The hyperfine ground state of a colour centre with 22 nuclei

A spin 3/2, S₁, has H = Σ A S₁·I (model values, MHz) with 6 × ¹³C (I = 1/2, A = 20), 1 × ¹³C (I = 1/2, A = 12), 1 × ¹³C (I = 1/2, A = 8), 3 × ¹³C (I = 1/2, A = 5), 6 × ¹³C (I = 1/2, A = 4), 3 × ¹³C (I = 1/2, A = 2), 1 × ¹³C (I = 1/2, A = −40) and 1 × ¹⁴N (I = 1, A = −50). Bound the lowest energy E₀.

Bounds are rounded outwards (lower ones down, upper ones up), term by term in the sums for δ. Errors come from the printed bounds.

E₀ is at least the sum of the minima of H's parts, and for spins a ≤ b a dot product lies between −a(b+1) and ab. Nucleus by nucleus, E₀ ≥ −6×20×(1/2)×(3/2 + 1) − 12×(1/2)×(3/2 + 1) − 8×(1/2)×(3/2 + 1) − 3×5×(1/2)×(3/2 + 1) − 6×4×(1/2)×(3/2 + 1) − 3×2×(1/2)×(3/2 + 1) − 40×(3/2)×(1/2) − 50×(3/2)×1 = −336.25.

Call the groups' total spins S₂ to S₉. A star of bonds has no sign problem, so by Perron–Frobenius the ground state has each at its largest size, K = 6×1/2 = 3 for S₂, 1/2 for S₃, 1/2 for S₄, 3×1/2 = 3/2 for S₅, 6×1/2 = 3 for S₆, 3×1/2 = 3/2 for S₇, 1/2 for S₈ and 1 for S₉. Lieb–Mattis gives its total spin, S = |3 + 1/2 + 1/2 + 3/2 + 3 + 3/2 − 1/2 − 1 − 3/2| = 7. The collinear state gives E₀ ≤ −(3/2)×(20×3 + 12×1/2 + 8×1/2 + 5×3/2 + 4×3 + 2×3/2 + 40×1/2 + 50×1) = −243.75, and group by group E₀ ≥ −20×(3/2)×(3 + 1) − 12×(1/2)×(3/2 + 1) − 8×(1/2)×(3/2 + 1) − 5×(3/2)×(3/2 + 1) − 4×(3/2)×(3 + 1) − 2×(3/2)×(3/2 + 1) − 40×(3/2)×(1/2) − 50×(3/2)×1 = −300.25.

Slice the couplings into nested layers, each with one coupling to a sum of spins S(…):
  8 S₁·S₂ ≥ −8×(3/2)×(3 + 1) = −48
  4 S₁·S(2,3) ≥ −4×(3/2)×(7/2 + 1) = −27
  3 S₁·S(2,3,4) ≥ −3×(3/2)×(4 + 1) = −22.5
  S₁·S(2,3,4,5) ≥ −1×(3/2)×(11/2 + 1) = −9.75
  2 S₁·S(2…6) ≥ −2×(3/2)×(17/2 + 1) = −28.5
  2 S₁·S(2…7) ≥ −2×(3/2)×(10 + 1) = −33
  −40 S₁·S₈ ≥ −40×(3/2)×(1/2) = −30
  −50 S₁·S₉ ≥ −50×(3/2)×1 = −75
So E₀ ≥ −273.75.

The negative couplings give at least −105, and the positive ones can be treated better. Split S₁ into 3 spins 1/2, and minimize each alone. For spin 1/2 and A > 0 the ground state has every group up and the central spin down, mixed with single flip-flops. Its energy is −ΣAK/2 − δ, where the secular equation reads δ = Σ A²K/(2ΣAK + 2δ − A). Here 2ΣAK = 185 and A²K = 20²×3 = 1200, 12²×1/2 = 72, 8²×1/2 = 32, 5²×3/2 = 37.5, 4²×3 = 48, 2²×3/2 = 6. The right side falls with δ, so upper and lower bounds alternate, starting from half the largest A:
  δ ≤ 10 gives δ ≥ 1200/185 + 72/193 + 32/197 + 37.5/200 + 48/201 + 6/203 ≥ 6.486 + 0.373 + 0.162 + 0.187 + 0.238 + 0.029 = 7.475
  δ ≥ 7.475 gives δ ≤ 1200/179.95 + 72/187.95 + 32/191.95 + 37.5/194.95 + 48/195.95 + 6/197.95 ≤ 6.669 + 0.384 + 0.167 + 0.193 + 0.245 + 0.031 = 7.689
  δ ≤ 7.689 gives δ ≥ 1200/180.378 + 72/188.378 + 32/192.378 + 37.5/195.378 + 48/196.378 + 6/198.378 ≥ 6.6526 + 0.3822 + 0.1663 + 0.1919 + 0.2444 + 0.0302 = 7.6676
  δ ≥ 7.6676 gives δ ≤ 1200/180.3352 + 72/188.3352 + 32/192.3352 + 37.5/195.3352 + 48/196.3352 + 6/198.3352 ≤ 6.6543 + 0.3823 + 0.1664 + 0.192 + 0.2445 + 0.0303 = 7.6698
So E₀ ≥ −105 − 3×(185/4 + 7.6698) = −266.7594.

From above, couple spins of sizes a and b to c (a ⊗ b → c), step by step. In a coupled state Sᵢ acts as gᵢS(X) (projection theorem), with g = 1 at first. Joining X to Y adds the energy G times the product S(X)·S(Y), where G = Σ A gᵢgⱼ over the bonds between them:
  Align S(1,8,9) to 3: g = 1/6 for spin 1/2, 1/3 for spin 1 and 1/2 for spin 3/2, inner bonds −40×0.75 − 50×1.5 = −105.
  Align S(2…6) to 17/2: g = 1/17 for spin 1/2, 3/17 for spin 3/2 and 6/17 for spin 3.
  S(1,8,9) with S(2…6), 3 ⊗ 17/2 → 11/2: product (35.75 − 12 − 80.75)/2 = −28.5, G = 20×(6/17)×(1/2) + 12×(1/17)×(1/2) + 8×(1/17)×(1/2) + 5×(3/17)×(1/2) + 4×(6/17)×(1/2) = 179/34, energy −10203/68; g scales by (12 − 28.5)/35.75 = −6/13 and 19/13.
  S(1…6,8,9) with S₇, 11/2 ⊗ 3/2 → 7: product (56 − 35.75 − 3.75)/2 = 8.25, G = 2×(−3/13) = −6/13, energy −99/26.
So E₀ ≤ −105 − 10203/68 − 99/26 < −258.85, with S = 7.

Diagonalizing 1388 states certifies −264.63 ≤ E₀ ≤ −264.62 MHz. Measured from the upper end, and relative to the 20.87 that it gains below the collinear state, the errors are 343% for nuclei, 171% for groups, 44% for layers, 10% for δ and 28% for the coupled state. At total Sᶻ = 7, ⟨Sᶻ⟩ ≈ −1.211 for S₁, 2.599 for S₂, 0.461 for S₃, 0.477 for S₄, 1.467 for S₅, 2.954 for S₆, 1.493 for S₇, −0.414 for S₈ and −0.825 for S₉, which add up to it apart from rounding.